A two-dimensional donor in a disc with a magnetic field: hypervirial bounds

In effective atomic units, H = ½(−i∇ + A)² − 1/r acts in the 2D continuum region r < 2, with ψ = 0 at r = 2. The vector potential A_φ = r describes a uniform field B = 2. States go as e^(imφ). Use moments of the density to locate E, the lowest level with m = −1, and its force on the wall at r = R = 2, meaning −∂E/∂R at fixed potential. Levels are counted within that sector.

Bounds, including intermediate ones, are rounded outwards (lower ones down, upper ones up), and the e at which the search starts is rounded down. Gaps come from the printed numbers.

Here ½(m/r + A_φ)² = 0.5/r² − 1 + ½r². With r = 2x and e = 8E, u = √r × (radial function) obeys −u″ + Qu = eu, where Q = (3/4)/x² − 4/x − 8 + 16x². Let ∫u² dx = 1 and w = u′(1)². For g(0) = 0, the commutator with g∂ + ∂g gives ⟨Dg⟩ = g(1)w, where Dg = ½g‴ + 2(e − Q)g′ − Q′g. So
  g = x: w = 2e + 4⟨1/x⟩ + 16 − 64⟨x²⟩
  g = x²: w = 4e⟨x⟩ − (3/2)⟨1/x⟩ + 12 + 32⟨x⟩ − 96⟨x³⟩
  g = x³: w = 6e⟨x²⟩ + 20⟨x⟩ + 48⟨x²⟩ − 128⟨x⁴⟩
  g = x⁴: w = 8e⟨x³⟩ + (15/2)⟨x⟩ + 28⟨x²⟩ + 64⟨x³⟩ − 160⟨x⁵⟩
  g = x⁵: w = 10e⟨x⁴⟩ + 24⟨x²⟩ + 36⟨x³⟩ + 80⟨x⁴⟩ − 192⟨x⁶⟩
  g = x⁶: w = 12e⟨x⁵⟩ + (105/2)⟨x³⟩ + 44⟨x⁴⟩ + 96⟨x⁵⟩ − 224⟨x⁷⟩
  g = x⁷: w = 14e⟨x⁶⟩ + 96⟨x⁴⟩ + 52⟨x⁵⟩ + 112⟨x⁶⟩ − 256⟨x⁸⟩
If Dg > 0 inside and g(1) ≤ 0, the two sides have opposite signs, so no level has that e. Dg is linear in e, so checking two energies excludes all between. The windows below are placed knowing the levels, from local-energy bounds.

The terms −1 + ½r² are at least −1. Removing the wall at r = 2 lowers every level, to the Coulomb level n = 1 + 1/2 = 3/2, so E ≥ −1²/(2·1.5²) − 1 ≥ −1.223. The search therefore starts at e = −10.

g = 3x − 10x² + 6x³ has g(1) = −1 and
  x·Dg = e(6x − 40x² + 36x³) + 27 − 72x − 200x² + 96x³ + 960x⁴ − 768x⁵.
At e = −10 that is 27 − 132x + 200x² − 264x³ + 960x⁴ − 768x⁵, which stays above 4 on 0 < x < 1, coming closest near x = 0.32.
At e = −7 that is 27 − 114x + 80x² − 156x³ + 960x⁴ − 768x⁵, which stays above 0.52 on 0 < x < 1, coming closest near x = 0.36.
This excludes −10 ≤ e ≤ −7.

g = 5x − 22x² + 27x³ − 11x⁴ has g(1) = −1 and
  x·Dg = e(10x − 88x² + 162x³ − 88x⁴) + 53 − 184x − (493/2)x² + 668x³ + 1408x⁴ − 3456x⁵ + 1760x⁶.
At e = −7 that is 53 − 254x + (739/2)x² − 466x³ + 2024x⁴ − 3456x⁵ + 1760x⁶, which stays above 4.3 on 0 < x < 1, coming closest near x = 0.40.
At e = −5 that is 53 − 234x + (387/2)x² − 142x³ + 1848x⁴ − 3456x⁵ + 1760x⁶, which stays above 0.32 on 0 < x < 1, coming closest near x = 0.42.
This excludes −7 ≤ e ≤ −5.

g = x + 2x² − 30x³ + 66x⁴ − 57x⁵ + 18x⁶ has g(1) = 0 and
  x·Dg = e(2x + 8x² − 180x³ + 528x⁴ − 570x⁵ + 216x⁶) + 1 + 40x − 41x² − 1024x³ + 2925x⁴ + 72x⁵ − 8832x⁶ + 10944x⁷ − 4032x⁸.
At e = −5 that is 1 + 30x − 81x² − 124x³ + 285x⁴ + 2922x⁵ − 9912x⁶ + 10944x⁷ − 4032x⁸, which stays above 0.9 on 0 < x < 1, coming closest near x = 0.
At e = −1 that is 1 + 38x − 49x² − 844x³ + 2397x⁴ + 642x⁵ − 9048x⁶ + 10944x⁷ − 4032x⁸, which stays above 0.38 on 0 < x < 1, coming closest near x = 0.45.
This excludes −5 ≤ e ≤ −1.

g = x + 2x² − 221x³ + 976x⁴ − 1614x⁵ + 1167x⁶ − 311x⁷ has g(1) = 0 and
  x·Dg = e(2x + 8x² − 1326x³ + 7808x⁴ − 16140x⁵ + 14004x⁶ − 4354x⁷) + 1 + 40x + 2964x² − 22080x³ + (130871/2)x⁴ − 79340x⁵ − 60300x⁶ + 275056x⁷ − 261408x⁸ + 79616x⁹.
At e = 13 that is 1 + 66x + 3068x² − 39318x³ + (333879/2)x⁴ − 289160x⁵ + 121752x⁶ + 218454x⁷ − 261408x⁸ + 79616x⁹, which stays above 0.9 on 0 < x < 1, coming closest near x = 0.
At e = 15 that is 1 + 70x + 3084x² − 41970x³ + (365111/2)x⁴ − 321440x⁵ + 149760x⁶ + 209746x⁷ − 261408x⁸ + 79616x⁹, which stays above 0.34 on 0 < x < 1, coming closest near x = 0.25.
This excludes 13 ≤ e ≤ 15.

Local-energy bounds show that the lowest level is the only one between e = −1 and 13, with the next Δ ≈ 33.3 higher. For each degree of g, linear programs extend chains of excluded windows inwards from those two values until the steps become small, each aimed part of the way to the known level and checked exactly. On what is left, any g with g(1) = 1 puts w between the extremes of Dg.
degree | new windows | e ≥ | e ≤ | gap/Δ | w ≥ | w ≤ | seconds
4 | 0 | −1 | 13 | 0.42 | 0 | 32 | 0.05
6 | 3 | 0 | 13 | 0.39 | 10 | 32 | 0.1
8 | 12 | 2.30 | 2.81 | 0.015 | 13.28 | 14.10 | 0.2
10 | 9 | 2.53 | 2.64 | 0.0033 | 13.68 | 13.83 | 0.3
12 | 22 | 2.568 | 2.603 | 0.0011 | 13.725 | 13.773 | 0.7
14 | 10 | 2.585 | 2.601 | 4.8e-4 | 13.748 | 13.769 | 0.5
16 | 10 | 2.5925 | 2.5991 | 2.0e-4 | 13.7576 | 13.7668 | 0.5
The best of these give 0.32406 ≤ E ≤ 0.32489, and the force w/(2R³) = w/16 lies between 0.85985 and 0.86043.

The eigenfunction has e ≈ 2.60, ⟨1/x⟩ ≈ 2.417, ⟨x⟩ ≈ 0.4880 and ⟨x²⟩ ≈ 0.2672 (uncertified), so the first relation reads w ≈ 5.20 + 9.67 + 16.00 − 17.10 ≈ 13.8.